Barta bounds for the even (1,2) level of charges 2 and 1 in a plane at R = 4

An electron in ℝ² has H = −½Δ − 2/r_A − 1/r_B in atomic units, with A and B fixed 4 apart. With ξ = (r_A+r_B)/4 and η = (r_B−r_A)/4, the even (1,2) state is f(ξ)g(η), where f has one node and g has 2 nodes. We enclose its energy E without any integral.

Bounds are rounded outwards (lower ones down, upper ones up). Gaps come from the printed bounds.

For E = −(1/8)p², 2r_Ar_B(H−E) acts on fg as the sum of
X = −(ξ²−1)∂² − ξ∂ + p²(ξ²−1) − 12ξ and Y = −(1−η²)∂² + η∂ + p²(1−η²) − 4η.
X's second eigenvalue α and Y's third β grow with p and cancel at this level, so α + β ≥ 0 at some p proves E ≥ −(1/8)p². Barta's inequality, applied between the nodes, keeps them within the ranges of Xf/f and Yg/g for trial functions with the right numbers of nodes. These ratios have poles unless Xf and Yg vanish at the nodes.

From below, take p = 2.01, t = (ξ−1)/(ξ+1) in [0,1), and f = (ξ+1)^(2.49) e^(−2.01ξ)h(t). Then Xf/f has the term (4.02×2.99 − 12)ξ ≥ 0.0198, and the rest is −11.2548 − 4.9551t − [t(1−t)²h″ + (0.5 − 5.06t − 3.48t²)h′]/h. Put h = (t−0.097)exp(∫v dt) with v ≈ 0.1490, which makes Xf vanish at 0.097. That makes the rest
−6.1746 − 0.1766t + 0.2648t² − 0.0222t³,
whose turning and end values are −6.1746 at t = 0, −6.2050 at 0.35 and −6.1086 at 1. Adding the ξ term's 0.0198, α ≥ −6.186.
Put g = (η+0.44)(η−0.88)exp(∫v dη) with v = ℓ + (η+0.44)(η−0.88)(−0.11), where ℓ ≈ 0.7208 + 0.5364η has the least degree that makes Yg vanish at −0.44 and 0.88. Then Yg/g = 4.0401 − 4η − 4.0401η² − (1−η²)(1.1675 + 0.6728η + 0.1740η² − 0.1287η³ + 0.0121η⁴) + η(0.7634 + 0.5848η − 0.11η²) − (−3.4304 − 3.7951η − 2.2423η² + 0.44η³), the last bracket coming from differentiating the factor (η+0.44)(η−0.88). That is
6.3030 − 0.1144η − 0.2195η² + 0.2514η³ + 0.1619η⁴ − 0.1287η⁵ + 0.0121η⁶,
whose turning and end values are 6.2491 at η = −1, 6.2329 at −0.87, 6.3154 at −0.20, 6.2198 at 0.66 and 6.2659 at 1. So β ≥ 6.219, α + β ≥ 0.033, and E ≥ −(1/8)(2.01)² ≥ −0.5051. Here and below, coefficients are shown rounded, but each step and value uses the exact ones.

From above, take p = 1.99, and f = (ξ+1)^(2.51) e^(−1.99ξ)h(t). Then Xf/f has the term (3.98×3.01 − 12)ξ ≤ −0.0202, and the rest is −11.2448 − 5.0451t − [t(1−t)²h″ + (0.5 − 4.94t − 3.52t²)h′]/h. Put h = (t−0.099)exp(∫v dt) with v ≈ 0.1466, which makes Xf vanish at 0.099. That makes the rest
−6.2676 − 0.2652t + 0.2658t² − 0.0215t³,
whose turning and end values are −6.2676 at t = 0, −6.3367 at 0.53 and −6.2886 at 1. Adding the ξ term's −0.0202, α ≤ −6.287.
Put g = (η+0.43)(η−0.88)exp(∫v dη) with v = ℓ + (η+0.43)(η−0.88)(−0.13), where ℓ ≈ 0.7252 + 0.5247η has the least degree that makes Yg vanish at −0.43 and 0.88. Then Yg/g = 3.9601 − 4η − 3.9601η² − (1−η²)(1.1830 + 0.6433η + 0.1388η² − 0.1516η³ + 0.0169η⁴) + η(0.7744 + 0.5832η − 0.13η²) − (−3.4435 − 3.8932η − 2.2160η² + 0.52η³)
= 6.2206 + 0.0242η − 0.1168η² + 0.1450η³ + 0.1219η⁴ − 0.1516η⁵ + 0.0169η⁶,
whose turning and end values are 6.2251 at η = −1, 6.1529 at −0.73, 6.2222 at 0.15, 6.2220 at 0.29 and 6.2603 at 1. So β ≤ 6.261, α + β ≤ −0.026, and E ≤ −(1/8)(1.99)² ≤ −0.4950.

At p = 2.01, α's floor −6.186 becomes −9.24 with the node 0.097 at 0.087 and −6.81 with the node 0.097 at 0.107. At p = 2.01, β's floor 6.219 becomes 6.04 with the node −0.44 at −0.49, 6.03 with the node −0.44 at −0.39, 3.10 with the node 0.88 at 0.83, 2.78 with the node 0.88 at 0.93 and 6.06 without the coefficient −0.11. Without (ξ+1)^(2.49), Xf/f would fall like −9.99ξ and give no bound.

Tuning p, the nodes and the polynomials in the two exponents, of the listed degrees in t and η, gives these bounds on E. It starts from a fit to the finite-difference results below. The slack is how far the floors lie under α and β at the true p.
degrees | lower | upper | gap/(−E) | slack under α, β | time
1, 2 | −0.508 | −0.486 | 4.4% | 0.008, 0.1 | 0.1 s
1, 3 | −0.5023 | −0.4985 | 0.76% | 0.008, 0.02 | 0.1 s
2, 4 | −0.50116 | −0.50029 | 0.17% | 0.0009, 0.006 | 0.1 s
2, 5 | −0.500918 | −0.500832 | 0.017% | 0.0009, 0.0005 | 90 ms
3, 6 | −0.500871 | −0.500843 | 0.0056% | 5×10⁻⁶, 0.0003 | 0.1 s
4, 8 | −0.50085643 | −0.50085589 | 0.00011% | <10⁻⁶, 6×10⁻⁶ | 0.1 s

Finite differences, uncertified, give E ≈ −0.500856 and α = −β ≈ −6.235, with f vanishing at t ≈ 0.098 and g vanishing at η ≈ −0.439 and 0.880.